Casimir bounds for Gd₄Fe₄ as a polyhedron of 8 triangles and 2 quadrilaterals

Sites 1, 3, 5, 8 are Gd³⁺ (s = 7/2); sites 2, 4, 6, 7 are Fe³⁺ (s = 5/2). H = Σ J Sᵢ·Sⱼ over 16 bonds (model values, cm⁻¹):
J = 20 on 2–4, 2–7, 4–6, 6–7
J = 2 on 1–2, 1–4, 1–6, 2–3, 2–8, 3–4, 3–7, 4–5, 5–6, 5–7, 6–8, 7–8
Bound E₀, the lowest of its 5,308,416 energies, by splitting H into solvable pieces.

Bounds are rounded outwards (lower ones down, upper ones up). Gaps, the slack and its shares come from the printed numbers.

If H is a sum of pieces, E₀ is at least the sum of their lowest eigenvalues. S(A) sums the spins on the sites A, so S(A)² = Σ s(s+1) + 2Σ Sᵢ·Sⱼ. Two such spins of sizes a and b, coupled to c (written a ⊗ b → c), have S(A)·S(B) = [c(c+1) − a(a+1) − b(b+1)]/2. Images are under the 8 symmetries generated by (2 6)(3 5), (1 8)(4 7) and (1 3)(2 4)(5 8)(6 7).

Minimizing each bond, E₀ ≥ −12×2×(5/2)×(7/2 + 1) − 4×20×(5/2)×(5/2 + 1) = −970. That would need S₂·S(1,3,4,7,8) = −3×11.25 − 2×8.75 = −51.25, below its minimum −41.25.

A star is a site with some of its neighbours. A linear program shares the couplings among stars:
  2 S₂·S(1,3,4,7,8) ≥ −2×(5/2)×(31/2 + 1) = −82.5; likewise S₄·S(1,2,3,5,6), S₆·S(1,4,5,7,8) and S₇·S(2,3,5,6,8)
  8 S₂·S(4,7) ≥ −8×(5/2)×(5 + 1) = −120; likewise S₄·S(2,6), S₆·S(4,7) and S₇·S(2,6)
Pairs in several pieces get their full J: 2×8 + 2×2 = 20 on 2–4 (and pairs equivalent by symmetry). So E₀ ≥ −4×82.5 − 4×120 = −810. No weights do better: ⟨Sᵢ·Sⱼ⟩ = −8.75 on 1–2, 1–4, 1–6, 2–3, 2–8, 3–4, 3–7, 4–5, 5–6, 5–7, 6–8, 7–8; −7.5 on 2–4, 2–7, 4–6, 6–7 obeys all such inequalities at this energy. But it makes S(1,2,4)² = 33.25 + 2×(−2×8.75 − 7.5) = −16.75, below its minimum 0.75.

Adding triangles:
  S₂·S(1,4,7) ≥ −(5/2)×(17/2 + 1) = −23.75 [8 images]
  0.5 S(1,2,4)² ≥ 0.5×(1/2)×(3/2) = 0.375 [8 images]
  7 S₂·S(4,7) ≥ −7×(5/2)×(5 + 1) = −105; likewise S₄·S(2,6), S₆·S(4,7) and S₇·S(2,6)
Pairs in several pieces get their full J: 2×1 = 2 on 1–2, 1–4; 2×7 + 6×1 = 20 on 2–4 (and pairs equivalent by symmetry). Subtract the squares' s(s+1) terms, 8×8.75 + 4×15.75 = 133. So E₀ ≥ −8×23.75 + 8×0.375 − 4×105 − 133 = −740. Bicliques such as S(2,6)·S(1,4,7,8) gain nothing.

S(A)², S(B)² and S(A)·S(B) commute, so mixed pieces are solvable too, bonded or not:
  2 S(1,7)·S(2,4,6) + 2 S(2,4,6)² is least at 6 ⊗ 7/2 → 5/2: 2×(−24.5) + 2×15.75 = −17.5 [4 images]
  4 S₂·S(4,7) − 3 S(4,7)² is least at 5/2 ⊗ 5 → 5/2: 4×(−15) − 3×30 = −150 [4 images]
Pairs in several pieces get their full J: 4×4 + 2×2 = 20 on 2–4; 2×4 + 2×2 − 2×6 = 0 on 2–6 (and pairs equivalent by symmetry). So E₀ ≥ −4×17.5 − 4×150 = −670.

Any state's mean energy bounds E₀ from above. A collinear state with 2, 3, 5, 6 down frustrates 1–4, 2–3, 5–6, 7–8 and gives −4×125 − 8×17.5 + 4×17.5 = −570. In a coupled state Sᵢ acts as gᵢS(A) (projection theorem), with g = 1 at first. Joining A to B adds the energy K times the product S(A)·S(B), where K = Σ J gᵢgⱼ over the bonds between them:
  Align S(2,6) to 5: g = 1/2.
  Align S(3,5) to 7: g = 1/2.
  Align S(4,7,8) to 17/2: g = 5/17 for s = 5/2 and 7/17 for s = 7/2, inner bonds 2×8.75 = 17.5.
  S(2,6) with S(4,7,8), 5 ⊗ 17/2 → 7/2: product (15.75 − 30 − 80.75)/2 = −47.5, K = 4×20×(5/17)×(1/2) + 2×2×(7/17)×(1/2) = 214/17, energy −10165/17; g scales by (30 − 47.5)/15.75 = −10/9 and 19/9.
  S₁ with S(2,4,6,7,8), 7/2 ⊗ 7/2 → 7: product (56 − 15.75 − 15.75)/2 = 12.25, K = 2×2×(−5/9) + 2×(95/153) = −50/51, energy −1225/102; g scales by 1/2 and 1/2.
  S(1,2,4,6,7,8) with S(3,5), 7 ⊗ 7 → 0: product (0 − 56 − 56)/2 = −56, K = 2×2×(−5/18)×(1/2) + 4×2×(95/306)×(1/2) = 35/51, energy −1960/51.
So E₀ ≤ 17.5 − 10165/17 − 1225/102 − 1960/51 = −10725/17, with S = 0.

method | certified E₀ | relative gap to −648.55
16 bonds | ≥ −970.00 | 50%
+ 120 stars | ≥ −810.00 | 25%
+ 8 triangles | ≥ −740.00 | 14%
+ 25 bicliques | ≥ −740.00 | 14%
8 pieces as above | ≥ −670.00 | 3.3%
SDP, ⟨O†O⟩ ≥ 0 for O linear in the spins (7 moments, <0.1 s) | ≥ −793.92 | 22%
SDP, O quadratic (78 moments, 0.1 s) | ≥ −649.36 | 0.12%
collinear | ≤ −570.00 | 12%
coupled | ≤ −630.88 | 2.7%
matrix-product state (80 multiplets kept, S = 0, 3 s) | ≤ −648.55 | 0

Uncertified ⟨Sᵢ·Sⱼ⟩, averaged over images, in the matrix-product state (coupled state in brackets): −7.88 (−8.49) on 1–2, 7.68 (7.98) on 1–4, −7.30 (−6.99) on 2–4. The last split's slack, −648.55 + 670 = 21.45, divides among its pieces by how far their means in that state (from unrounded correlations) exceed their minima:
piece | mean | minimum | share with images
2 S(1,7)·S(2,4,6) + 2 S(2,4,6)² | −13.75 | −17.5 | 70%
4 S₂·S(4,7) − 3 S(4,7)² | −148.39 | −150 | 30%